The best shape of cluster for the t–J model on the body-centred cubic lattice at n = 1/3

Spin-½ electrons move on an infinite three-dimensional lattice, and the operators c are projected so that no site is doubly occupied. The bond vectors, in the lattice basis, are (1,0,0), (0,1,0), (0,0,1), (1,1,1). Each site has eight bonds.

  H = Σ_bonds [−t T_ij + J(S_i·S_j − (1/4) n_i n_j)],

with T_ij = Σ_σ (c†_iσ c_jσ + h.c.), n_i = n_i↑ + n_i↓ and S_i the spin at i. Here t = 1 and J = 0.2. There are n = 1/3 electrons per site, and e is the ground-state energy per site.

Which of these clusters of eight sites gives the highest lower bound on e? Sites are named by position, so 100 is the site at (1,0,0).
  (a) 010 011 021 101 111 112 211 222
  (b) 000 011 101 110 111 112 121 211
  (c) 000 001 010 011 100 112 121 211
  (d) 000 001 002 012 102 112 123 213
  (e) 000 001 010 101 110 111 211 222
  (f) 000 001 002 011 012 102 112 113
  (g) 000 001 010 011 101 111 112 212
  (h) 000 001 011 012 101 111 112 122
  (i) 000 001 010 011 100 101 110 111

Bounds are rounded outwards (lower ones down, upper ones up). Gaps come from the printed numbers.

Averaging a ground state over the lattice's symmetries keeps its energy and gives equivalent terms equal means. So if a cluster operator h has the same total coefficient, for each type of term, as one cell of H − μ Σ n_i, then e − (1/3)μ = ⟨h⟩, which is at least the lowest level λ of h over all sectors of particle number and Sᶻ. Each bound has its own best μ, and a cluster's means refer to a mixture of the lowest states of h with the right density. A cell has four bonds, so with the sites numbered as listed, equal weights are:
cluster | bonds | shape | weight of a bond | of a site
(a) | 12 23 25 45 56 57 58 | tree | 4/7 | 1/8
(b) | 15 25 35 45 56 57 58 | star | 4/7 | 1/8
(c) | 12 13 15 24 26 34 37 58 | 4-ring, four dangling sites | 1/2 | 1/8
(d) | 12 23 26 34 35 46 47 56 58 | three 4-rings, three dangling sites | 4/9 | 1/8
(e) | 12 13 16 24 35 46 56 67 68 | two 4-rings, two dangling sites | 4/9 | 1/8
(f) | 12 23 24 27 35 36 38 45 57 67 78 | eight 4-rings, one dangling site | 4/11 | 1/8
(g) | 12 13 16 24 25 27 34 46 56 58 67 78 | ten 4-rings | 1/3 | 1/8
(h) | 12 16 23 25 27 34 36 38 47 56 67 78 | eleven 4-rings | 1/3 | 1/8
(i) | 12 13 15 18 24 26 34 37 48 56 57 68 78 | twelve 4-rings | 4/13 | 1/8

Upper bounds come from trial states. Uncorrelated sites, filled at random, have energy −1/45. A Fermi sea with one fixed spin direction on each site (a net spin of 0.17 per site) gives e ≤ −0.9830. Separate rods holding 7/12 of the bonds, in matrix-product states of bond dimension 50, give e ≤ −0.9257. A gap is the distance from a lower bound to −0.9830, relative to the energy −1/45 + 0.9830 ≈ 0.9608 gained over the uncorrelated sites.

Each bound is at its best μ. N lists the particle numbers in one optimal mixture, with uncertified probabilities.
cluster | equal weights | optimized weights | gap | N | seconds
(a) | −2.2833 | −2.0150 | 107% | 2 (0.40), 3 (0.57), 5 (0.03) | 0.4
(b) | −1.9899 | −1.8566 | 91% | 2 (0.67), 4 (0.33) | 0.9
(c) | −2.2791 | −2.0999 | 116% | 2 (0.33), 3 (0.67) | 0.5
(d) | −2.1711 | −2.0670 | 113% | 2 (0.33), 3 (0.67) | 0.4
(e) | −2.1361 | −1.9763 | 103% | 2 (0.33), 3 (0.67) | 0.8
(f) | −2.0480 | −1.9740 | 103% | 2 (0.33), 3 (0.67) | 0.7
(g) | −2.0261 | −2.0061 | 106% | 2 (0.33), 3 (0.67) | 0.4
(h) | −2.0067 | −1.9690 | 103% | 2 (0.33), 3 (0.67) | 0.3
(i) | −1.8789 | −1.8597 | 91% | 2 (0.50), 3 (0.33), 4 (0.17) | 0.4

Cluster (b) is best after optimization, while with equal weights (i) is best. More bonds do not settle it: (i) has 13, against 7 in (b). Reweighting helps (a) most, by 0.2683.

The weights of (c), at μ = −3.09, round to
  h = −1.73(T_12 + T_13)/2 − 0.63 T_15 − 0.73(T_24 + T_34)/2 − 0.64(T_26 + T_37)/2 − 0.27 T_58 − 0.46(S_1·S_2 + S_1·S_3)/2 + 0.84 S_1·S_5 − 0.99(S_2·S_4 + S_3·S_4)/2 + 0.86(S_2·S_6 + S_3·S_7)/2 + 0.55 S_5·S_8 − 0.64(n_1 n_2 + n_1 n_3)/2 + 0.31 n_1 n_5 − 0.21(n_2 n_4 + n_3 n_4)/2 + 0.38(n_2 n_6 + n_3 n_7)/2 − 0.04 n_5 n_8 + 1.13 n_1 + 1.2(n_2 + n_3)/2 + 0.08 n_4 + 0.43 n_5 + 0.09(n_6 + n_7)/2 + 0.16 n_8.
With 0, 1, 2, … electrons the lowest levels are about 0.00, −0.79, −1.070, −1.070, −1.068, −0.97, −0.62, −0.23, 1.37. The proved minimum gives e ≥ −1.0704 − 3.09 × 1/3 = −2.1004. A separate certificate, not shown, has less rounded coefficients, and its own minimum over all particle numbers gives −2.0999.

The weights of (i), at μ = −0.96, round to
  h = −2.14(T_12 + T_13 + T_15 + T_48 + T_68 + T_78)/6 − 0.16 T_18 − 1.7(T_24 + T_26 + T_34 + T_37 + T_56 + T_57)/6 + 0.84(S_1·S_2 + S_1·S_3 + S_1·S_5 + S_4·S_8 + S_6·S_8 + S_7·S_8)/6 − 0.27 S_1·S_8 + 0.23(S_2·S_4 + S_2·S_6 + S_3·S_4 + S_3·S_7 + S_5·S_6 + S_5·S_7)/6 − 0.25(n_1 n_2 + n_1 n_3 + n_1 n_5 + n_4 n_8 + n_6 n_8 + n_7 n_8)/6 + 0.3 n_1 n_8 − 0.25(n_2 n_4 + n_2 n_6 + n_3 n_4 + n_3 n_7 + n_5 n_6 + n_5 n_7)/6 + 0.14(n_1 + n_8)/2 + 0.82(n_2 + n_3 + n_4 + n_5 + n_6 + n_7)/6.
The levels are about 0.00, −0.90, −1.540, −1.540, −1.540, −1.42, −1.00, −0.38, 0.34. The proved minimum gives e ≥ −1.5401 − 0.96 × 1/3 = −1.8601. A separate certificate with less rounded coefficients gives −1.8597.

For (b), at μ = −0.92, h is the sum over rows of the coefficient times the average of the operators.
operators | equal share | mean at equal shares (uncertified) | optimized coefficient, rounded
n_i, total 0.92:
  n_1, n_2, n_3, n_4, n_6, n_7, n_8 | 7/8 | 0.31 | −0.5
  n_5 | 1/8 | 0.52 | 1.42
The terms that leave no choice add −4(T_15 + T_25 + T_35 + T_45 + T_56 + T_57 + T_58)/7 + 0.8(S_1·S_5 + S_2·S_5 + S_3·S_5 + S_4·S_5 + S_5·S_6 + S_5·S_7 + S_5·S_8)/7 − 0.2(n_1 n_5 + n_2 n_5 + n_3 n_5 + n_4 n_5 + n_5 n_6 + n_5 n_7 + n_5 n_8)/7.
The levels are about 0.00, −1.01, −1.550, −1.549, −1.549, −1.541, −1.532, −1.512, 0.46. The proved minimum gives e ≥ −1.5502 − 0.92 × 1/3 ≥ −1.8569. A separate certificate with less rounded coefficients gives −1.8566. Equal weights let ⟨n_5⟩ exceed ⟨n_1⟩ by 0.21, and the optimum brings both to about 0.33.

The gap 0.8736 of (b) splits among the terms of H by the difference of their uncertified means:
term | coefficient per site | mean in the bound | in the best trial state | part of the gap
T_ij | −4 | 0.4531 | 0.2458 | 0.829
S_i·S_j | 0.8 | −0.0357 | 0.0240 | 0.048
n_i n_j | −0.2 | 0.0789 | 0.0960 | −0.003

Two shapes can share H, each adding its own λ. Pairing (b) with (i) gives −1.8563, and pairing it with (a), (c), (d), (e), (f), (g) or (h) gains nothing at this precision.

Result: −1.8563 ≤ e ≤ −0.9830, a gap of 91%. The lower bound comes from pairing (b) with (i), by a separate certificate that is not shown.

With J set to zero, the optimized bounds become (a) −2.0112, (b) −1.8134, (c) −2.0926, (d) −2.0546, (e) −1.9448, (f) −1.9442, (g) −1.9724, (h) −1.9293 and (i) −1.8368, so the lead is unchanged.